The lowest band of a two-dimensional electron in a reversing magnetic field

H = −∂²/∂x² + (−i∂/∂y − A(x))² acts in the continuum plane. The field B = A′ is −1 for x < 0, 2 for 0 < x < 2, −0.5 for 2 < x < 3 and 1 for x > 3, and A(0) = 0. Enclose E, the bottom of the spectrum.

Bounds are rounded outwards (lower ones down, upper ones up), and the least values of G and the parabolas' minima are rounded down. Gaps come from the printed numbers.

Here A = −x, 2x, −½x + 5 and x + 0.5 in turn. For ψ = e^(iky)f(x), the potential for f is (A − k)², with lowest level E(k). The commutator of the two velocities gives H ≥ B ≥ −1. Dropping the field altogether gives 0.

From above, take f = −11 + 24x − 4x² on 0.5 < x < 5.5, and 0 elsewhere.
x | ∫f² | ∫f′² | ∫Af² | ∫A²f²
0.5 to 2 | 1359/5 | 312 | 17181/20 | 98613/35
2 to 3 | 8423/15 | 64/3 | 41959/20 | 1098933/140
3 to 5.5 | 2500/3 | 1000/3 | 85625/24 | 2605625/168
The best k is ⟨A⟩ ≈ 3.91483, with energy 0.4000 + 15.7060 − 15.3259, so E ≤ 0.781.

At k = 3.8, for any continuous F, expanding ∫(f′ + Ff)² ≥ 0 bounds E(k) by the least of G = F′ − F² + (A − 3.8)².
x | F | G | least
below 0 | 1.9 + 0.5x | 11.33 + 5.7x + 0.75x² | 0.500
0 to 0.5 | 1.9 − 6.04x | 4.79 + 7.752x − 32.4816x² | 0.545
0.5 to 1 | −0.8 − 0.64x | 13.16 − 16.224x + 3.5904x² | 0.526
1 to 1.5 | −2.32 + 0.88x | 9.9376 − 11.1168x + 3.2256x² | 0.520
1.5 to 2 | −2.5 + x | 9.19 − 10.2x + 3x² | 0.520
2 to 2.5 | −1.94 + 0.72x | −1.6036 + 1.5936x − 0.2684x² | 0.510
2.5 to 3 | −1.44 + 0.52x | −0.1136 + 0.2976x − 0.0204x² | 0.502
3 to 3.5 | −1.92 + 0.68x | 7.8836 − 3.9888x + 0.5376x² | 0.508
3.5 to 4 | −2.06 + 0.72x | 7.3664 − 3.6336x + 0.4816x² | 0.512
4 to 4.5 | −2.06 + 0.72x | 7.3664 − 3.6336x + 0.4816x² | 0.537
above 4.5 | −3.32 + x | 0.8676 + 0.04x | 1.047
So E(3.8) ≥ 0.500, against an uncertified estimate of 0.632.

Outside −2.5 ≤ k ≤ 6.5, |A − k| ≥ 2.5 for 0 ≤ x ≤ 3. Any zero of A − k then has 2.5 magnetic lengths of uniform field on each side. Cut out with Neumann ends, that oscillator starts above 0.98|B|, and the potential is higher everywhere else, so E(k) ≥ 0.98. In between, E(k) − k² is a minimum of functions linear in k, so it's concave and lies above its chords. Fine step potentials bound E(k) at each node:
k | E(k) ≥ | parabola below E back to the last node (rounded) | its minimum
−2.5 | 10.258 | – | –
0.3 | 1.033 | k² − 1.0946k + 1.2714 | 1.033 at 0.3
1 | 0.783 | k² − 1.6571k + 1.4401 | 0.753 at 0.83
1.9 | 0.968 | k² − 2.6944k + 2.4774 | 0.662 at 1.35
3 | 0.999 | k² − 4.8718k + 6.6145 | 0.680 at 2.44
3.7 | 0.644 | k² − 7.2071k + 13.6204 | 0.634 at 3.60
3.9 | 0.632 | k² − 7.6600k + 15.2960 | 0.627 at 3.83
4.1 | 0.666 | k² − 7.8300k + 15.9590 | 0.631 at 3.92
4.7 | 0.889 | k² − 8.42833k + 18.41217 | 0.652 at 4.21
5.6 | 0.996 | k² − 10.1811k + 26.6502 | 0.736 at 5.09
6.5 | 0.999 | k² − 12.0967k + 37.3773 | 0.794 at 6.05
The weakest stretch, 3.7 to 3.9, gives E ≥ 0.627.

Finite elements at k = 3.847 give E ≤ 0.630924. Adding nodes where the bound is weakest, with each E(k) bounded to five places:
nodes | weakest k | lower | gap/max abs(B) | seconds
2 | 2.51 | −15 | 7.8 | 1
4 | 4.75 | −2.1 | 1.4 | 2
7 | 3.88 | 0.22 | 0.21 | 2
11 | 3.83 | 0.6275 | 0.0017 | 4
14 | 3.84 | 0.630846 | 3.9e-5 | 5
With 14 nodes, the parabolas stay above the unrounded upper bound outside [3.7, 3.86], so any minimizing k lies there.

At k = 3.847, ⟨x⟩ ≈ 2.90, ⟨(A − k)²⟩ ≈ 0.225 and E″ ≈ 1.2, and the regions hold 7.3e-6, 0.1339, 0.4183 and 0.4477 of the state (uncertified). The band dips at least 0.369 below the bulk Landau level 1.